Enclosing the natural occupation numbers of isothiazole

Isothiazole, C₃H₃NS, is the planar ring S–N–CH–CH–CH, numbered 1 to 5 in that order. The ring atoms lie on a circle in the yz plane, with z pointing from its centre to S1 and numbers increasing from +z towards +y, and outside bonds are radial. It has S1–N2 = 1.67, N2–C3 = 1.32, C3–C4 = 1.43, C4–C5 = 1.38, C5–S1 = 1.72 and C–H = 1.09 Å. Ĥ is the Coulomb Hamiltonian of 6 π electrons (38 more are frozen) in 5 orbitals: π₁² π₂² π₃² of Hartree–Fock (RHF) in cc-pVDZ, and the 2 virtual π combinations closest to the STO-3G space. Its rounded integrals define a finite-basis problem, not the continuum one. Energies are in mEh, with totals counted from E(RHF) = −567.306 Eh. The Fock levels are π₁ −558, π₂ −375 (36% on C5), π₃ −352 (50% on S1), π₄ 188 (33% on C5) and π₅ 335 (38% on C4). Percentages are uncertified weights of orbitals on atoms and, below, of vectors in excitations i → a of the RHF determinant (only the largest are listed).

ψ is the lowest of 50 ¹A′ states (in Cs), and n₁ ≥ … ≥ n₅ are the eigenvalues of its spin-summed one-electron density matrix. Given sharp floors L under its energy and β under the next level, bound them from the energies E and occupations of trial states φ: the normalized Møller–Plesset wavefunctions through a given order. Bounds are rounded outwards. Widths are taken from the printed bounds; other table entries, intermediate steps and diagnostics use unrounded values.

As an exception, sums of occupations come from their rounded bounds. The margin (±) from Weyl's inequality is rounded up.

The second ¹A′ level (65% π₃ → π₄), rounded down, is β = 236. A verified Cholesky factorization of Ĥ − β plus a rank-one term proves that only ψ lies below it (this step needs the whole matrix, and is not timed below). A converged Temple bound gives L ≈ −49.8362. By Eckart, the angle between φ and ψ has sin²θ ≤ (E − L)/(β − L). Half of any orbital's occupation is a probability, sin²α, and no measurement separates two states by more than their angle, so α moves by at most θ. By min–max this holds for each n_k.

Order 2 lies 2.5070 above L, so θ ≤ arcsin √(2.5070/285.836) ≈ 0.09379. Its n₄ = 0.0534 has α = 0.1642, so ψ's lies between 2 sin²(0.1642 − θ) and 2 sin²(0.1642 + θ), in [0.009, 0.131]. Its n₃ = 1.9515 has α = 1.4145, so ψ's lies between 2 sin²(1.4145 − θ) and 2 sin²(1.4145 + θ), in [1.877, 1.993]. Weyl's inequality with the trace distance gives only n₄ = 0.0534 ± 0.188, which does not even prove it positive. The last column divides by the uncertified true n₄ = 0.0833.
φ | dimension | ms to find φ | E − L | θ ≤ | true θ (uncertified) | n₃ of φ | of ψ | n₄ of φ | of ψ | width/n₄
RHF | 1 | <0.1 | 49.8 | 0.431 | 0.26 | 2 | [1.651, 2] | 0 | [0, 0.349] | 4.2
order 1 | 28 | 0.1 | 9.98 | 0.188 | 0.12 | 1.9759 | [1.827, 2] | 0.0278 | [0, 0.182] | 2.2
order 2 | 50 | 0.2 | 2.51 | 0.0938 | 0.064 | 1.9515 | [1.877, 1.993] | 0.0534 | [0.009, 0.131] | 1.5
order 3 | 50 | 0.2 | 0.666 | 0.0483 | 0.034 | 1.9368 | [1.898, 1.967] | 0.0681 | [0.037, 0.108] | 0.85
order 4 | 50 | 0.3 | 0.176 | 0.0249 | 0.017 | 1.9288 | [1.909, 1.947] | 0.0758 | [0.057, 0.096] | 0.47
order 6 | 50 | 0.4 | 0.0112 | 0.00625 | 0.0043 | 1.9226 | [1.9177, 1.9274] | 0.0816 | [0.0767, 0.0867] | 0.12
order 8 | 50 | 0.4 | 0.000567 | 0.00141 | 0.00096 | 1.9212 | [1.9200, 1.9223] | 0.0830 | [0.0818, 0.0841] | 0.028

With order 8's θ ≤ 0.00141:
occupation | φ's natural orbital | in φ | α | in ψ
n₁ | 50% π₁ | 1.9944 | 1.5180 | [1.99413, 1.99473]
n₂ | 54% π₃ | 1.9524 | 1.4160 | [1.9515, 1.9533]
n₃ | 95% π₂ | 1.9212 | 1.3709 | [1.9200, 1.9223]
n₄ | 99% π₄ | 0.0830 | 0.2051 | [0.0818, 0.0841]
n₅ | 99% π₅ | 0.0490 | 0.1572 | [0.0481, 0.0499]

The weak occupations, from n₄ on, add up to [0.1299, 0.1340], while 6 less the others gives [0.1296, 0.1344]. Between 0.02 and 1.98, a common rule for choosing active orbitals, lie n₂ to n₅, and provably no others. Lowering L by 0.1 would widen n₄ to [0.068, 0.099], by 1 to [0.042, 0.137] and by 10 to [0.0008, 0.2892].